Lower bounds from smaller clusters, for charges (+3, +3, −2, −2) of masses (5, 1, 1, 1)

Four point charges move in continuous three-dimensional space, with H = Σ pᵢ²/2mᵢ + Σᵢ<ⱼ qᵢqⱼ/rᵢⱼ and ħ = 1. Particles 1 to 4 have charges +3, +3, −2, −2 and masses 5, 1, 1, 1. E is the bottom of the spectrum, at zero total momentum, with identical particles symmetric in space. Labels such as 13 name groups of particles. Bound E by splitting H.

Bounds are rounded outwards (lower ones down, upper ones up). Gaps, and percentages of them, come from the printed numbers.

If H is split into pieces, E is at least the sum of their ground energies. An attraction −g/r with kinetic energy νk²/2, where the momentum k is conjugate to the separation, has the ground energy −g²/(2ν). An isolated pair has ν = 1/mᵢ + 1/mⱼ:
attracting pairs | g | ν | energy alone
13, 14 | 6 | 1.2 | −15
23, 24 | 6 | 2 | −9

Drop the repulsions (12, 34) and divide each particle's kinetic energy equally among its attractions. Rounded down, the pairs get ν₁₃ = ν₁₄ = 0.6; ν₂₃ = ν₂₄ = 1, so E ≥ −½[2 × 36/0.6 + 2 × 36/1] = −96.000. Better, particle 1 gives 0.5 to 13 and 0.5 to 14; 2 gives 0.5 to 23 and 0.5 to 24; 3 gives 0.7 to 13 and 0.3 to 23; 4 gives 0.7 to 14 and 0.3 to 24. Then ν₁₃ = ν₁₄ = ν₂₃ = ν₂₄ = 0.8, and E ≥ −½[4 × 36/0.8] = −90.000.

At zero total momentum p₁ can be eliminated, and any combination Σcₙpₙ with cⱼ − cᵢ = 1 (and c₁ = 0) is conjugate to the separation of i and j. A semidefinite program picks
k₁₃ = 0.359p₂ + p₃ + 0.162p₄, ν₁₃ = 0.97
k₁₄ = 0.359p₂ + 0.162p₃ + p₄, ν₁₄ = 0.97
k₂₃ = −0.615p₂ + 0.385p₃ − 0.118p₄, ν₂₃ = 1.252
k₂₄ = −0.615p₂ − 0.118p₃ + 0.385p₄, ν₂₄ = 1.252
To three decimals, Σνk² is 1.197p₂² + 1.198p₃² + 1.198p₄² + 0.398p₂·p₃ + 0.398p₂·p₄ + 0.401p₃·p₄, and twice the kinetic energy is 1.2p₂² + 1.2p₃² + 1.2p₄² + 0.4p₂·p₃ + 0.4p₂·p₄ + 0.4p₃·p₄. Unrounded, the latter minus the former is positive semidefinite. So E ≥ −½[2 × 36/0.97 + 2 × 36/1.252] ≥ −65.868.

A triple can also keep part of a repulsion. Each takes a positive part of the kinetic form, which fixes its three ν (rounded here, with their shares of the isolated values; the rest of each is spent in triples that lack that pair). Its energy is at least inf (hφ)/φ for its Hamiltonian h and any φ > 0 (Barta). Here log φ is a polynomial of 255 terms in compactified distances, and Bernstein expansions verify the infimum. With optimized shares:
134: potential −2.64/r₁₃ − 2.64/r₁₄ + 2.92/r₃₄, with ν₁₃ = 0.4571 (38%), ν₁₄ = 0.4571 (38%), ν₃₄ = 0.2255 (11%). Its pair 13 alone would have −7.624, and the triple is above −7.7126.
234: potential −1.14/r₂₃ − 1.14/r₂₄ + 1.08/r₃₄, with ν₂₃ = 0.4399 (22%), ν₂₄ = 0.4399 (22%), ν₃₄ = 0.0084 (0.42%). Its pair 23 alone would have −1.477, and the triple is above −1.7991.
123 (and likewise 124): potential −3.36/r₁₃ − 4.86/r₂₃ + 4.5/r₁₂, with ν₁₃ = 0.7282 (61%), ν₂₃ = 1.3796 (69%), ν₁₂ = 0.2093 (17%). Its pair 23 alone would have −8.560, and the triple is above −8.6153.
So E ≥ −7.7126 − 1.7991 − 2 × 8.6153 ≥ −26.743.

From above, the separately calculated fragments 13 + 24 give E ≤ −24.000, which 200 correlated Gaussians don't improve. Relative to that energy:
pieces | E ≥ | gap | seconds
pairs, equal shares | −96.000 | 300% | –
pairs, tuned shares | −90.000 | 275% | –
pairs, mixed momenta | −65.868 | 174% | 0.03
triples | −26.743 | 11% | 70
Thus −26.743 ≤ E ≤ −24.000, from the row for triples. Triples close 93% of the gap that pairs leave.

The rest is uncertified. The triples' own trial energies add up to −26.537, so up to about 7.5% of their gap comes from bounding them, and the rest from the splitting. With the repulsions dropped, the best triples would give about −63.7. The last column is the loss, relative to |E|, of the best splitting without that triple and its copies.
triple | loss without it
134 | 23%
234 | 5.4%
123 (×2) | 97%